Young-diagram inequalities for an SU(3) strip with two sites, two triangles and three squares per cell

For each n ∈ ℤ, the sites aₙ and bₙ have three states (colours), P swaps two sites, and

H = Σₙ [P(aₙ, bₙ) + P(bₙ, aₙ₊₁) + P(aₙ, aₙ₊₁) + P(aₙ, aₙ₊₂) + P(bₙ, bₙ₊₂)].

Bound the ground-state energy per cell, e, in exact rationals.

Bounds and percentage ranges are rounded outwards (lower ends down, upper ends up), but values after ≈ are rounded to the nearest. The gap and percentages come from the printed bounds.

Averaged over n, let x = ⟨P(aₙ, bₙ) + P(bₙ, aₙ₊₁)⟩/2, y = ⟨P(aₙ, aₙ₊₁)⟩, z = ⟨P(aₙ, aₙ₊₂)⟩ and u = ⟨P(bₙ, bₙ₊₂)⟩, so that e = 2x + y + z + u. A block here is two groups of sites, with one coupling inside each and one between them. The sum P(A) of all swaps in a group equals Σ(column − row) over the boxes of its Young diagram, which has at most three rows and is written by row lengths. The swaps across are P(A; B) = P(A ∪ B) − P(A) − P(B), and α⊗β → γ gives the diagrams of A, B and A ∪ B. A block's lowest level, averaged over its images under the lattice's symmetries, is a linear inequality on the means, and a linear program combines these.

Single bonds give x ≥ −1, y ≥ −1, z ≥ −1 and u ≥ −1, so e ≥ −2 − 1 − 1 − 1 = −5. Such blocks of three gain nothing in x, y, z and u alone.

Blocks of four sites:
- P(b₁, a₃; a₂, b₃) is least for [11]⊗[2] → [211], at −2 + 1 − 1 = −2, tied with [2]⊗[11] → [211] and [2]⊗[2] → [22], so 2x + y + u ≥ −2 (the last optimum had −4).
- P(a₁, b₃; b₁, a₃) is least for [11]⊗[2] → [211], at −2 + 1 − 1 = −2, tied with [2]⊗[11] → [211] and [2]⊗[2] → [22], so 2x + z + u ≥ −2 (was −4).
- P(a₁, a₄; a₂, a₃) is least for [11]⊗[2] → [211], at −2 + 1 − 1 = −2, tied with [2]⊗[11] → [211] and [2]⊗[2] → [22], so y + z ≥ −1 (was −2).
Then e = (1/2)(2x + y + u) + (1/2)(2x + z + u) + (1/2)(y + z) ≥ −1 − 1 − 1/2 = −5/2 = −2.5. An optimal point is x = −1/3, y = −1/2, z = −1/2, u = −5/6.

Blocks of five sites:
- 2P(a₁, b₂, a₄; a₂, a₃) + P(a₂, a₃) is least for [21]⊗[2] → [221], at 2(−2 − 0 − 1) + 1 = −5, tied with [3]⊗[11] → [311], so 4x + 5y + 4z ≥ −5 (was −35/6).
- P(b₁, a₃, a₄, b₅; b₃) is least for [22]⊗[1] → [221], at −2 − 0 = −2, tied with [31]⊗[1] → [311], so x + u ≥ −1 (was −7/6).
Then e = (1/5)(4x + 5y + 4z) + (1/5)(2x + z + u) + (4/5)(x + u) ≥ −1 − 2/5 − 4/5 = −11/5 = −2.2. An optimal point is x = −1/5, y = −1/5, z = −4/5, u = −4/5.

Blocks of six sites:
- P(a₁, a₂, b₂, b₃, a₅; a₃) is least for [32]⊗[1] → [321], at 0 − 2 = −2, tied with [41]⊗[1] → [411], so 2x + y + 2z ≥ −2 (was −11/5).
Then e = (1/6)(4x + 5y + 4z) + (1/6)(2x + y + 2z) + (x + u) ≥ −5/6 − 1/3 − 1 = −13/6 ≈ −2.1667. An optimal point is x = −1/2, y = −1/3, z = −1/3, u = −1/2.

All two-group blocks of up to six among nine consecutive sites (ordered a₁, b₁, a₂, …), with 12 unknowns, stay at −13/6.

From above, take products of antisymmetrized blocks. A swap is −1 inside one, and between blocks its mean is the chance of equal colours. Periods of 1, 2, 3 and 4 cells were searched.
- Single sites, repeated every three cells: give colour 1 to a₁, b₂, colour 2 to b₁, a₃ and colour 3 to a₂, b₃. Then x = 0, y = 0, z = 0 and u = 0, so e ≤ 0.
- Pairs, repeated every three cells: antisymmetrize b₁a₂ in colours {1, 2} and a₃b₃ in colours {1, 2}; give colour 3 to a₁, b₂. Then x = (4×0 − 2×1)/6 = −1/3, y = (2×0 + 1/2)/3 = 1/6, z = (2×0 + 1/2)/3 = 1/6 and u = (1/2 + 2×0)/3 = 1/6, so e ≤ −1/6 ≈ −0.1667.
- Up to three sites, repeated every four cells: antisymmetrize a₁b₁a₂ in a singlet, b₂b₄ in colours {1, 2} and a₃b₃a₄ in a singlet. Then x = (−4×1 + 4×1/3)/8 = −1/3, y = (−2×1 + 2×1/3)/4 = −1/3, z = 1/3 and u = (2×1/3 − 1 + 1/2)/4 = 1/24, so e ≤ −5/8 = −0.625.

Numerically, weighted clusters of 9 sites certify e ≥ −1.877 (1 s), and a matrix-product state of bond dimension 32 certifies e ≤ −1.456 (3 s). The gap between the rational bounds −13/6 and −5/8 is 1.54, about 49% of the best upper bound's depth below the infinite-temperature energy of 5/3. By the numerical bounds, the rational lower bound's own error is 18 to 47% of that gap.

The matrix-product state has x = −0.448, y = −0.345, z = 0.069 and u = −0.286 (uncertified).

With coupling J on the u bonds, e = 2x + y + z + Ju. Other blocks then matter too:
- 2P(a₁, a₂; b₁) − P(a₁, a₂) is least for [11]⊗[1] → [111], at 2(−3 + 1) − (−1) = −3, tied with [2]⊗[1] → [21], so 4x − y ≥ −3.
- P(a₁, b₁, b₂, a₃, a₄; a₂) is least for [32]⊗[1] → [321], at 0 − 2 = −2, tied with [41]⊗[1] → [411], so 2x + 2y + z ≥ −2.
- P(a₁, a₂, b₂, a₄, a₅; a₃) is least for [32]⊗[1] → [321], at 0 − 2 = −2, tied with [41]⊗[1] → [411], so x + 2y + 2z ≥ −2.

J | optimal x, y, z, u | e ≥
0 to 2/3 | −11/14, −1/7, −1/7, −3/14 | −13/7 − (3/14)J
2/3 to 1 | −1/2, −1/3, −1/3, −1/2 | −5/3 − (1/2)J
1 to 3/2 | −1/3, −1/3, −1/2, −2/3 | −3/2 − (2/3)J
3/2 to 4 | 0, −4/5, −1/5, −1 | −1 − J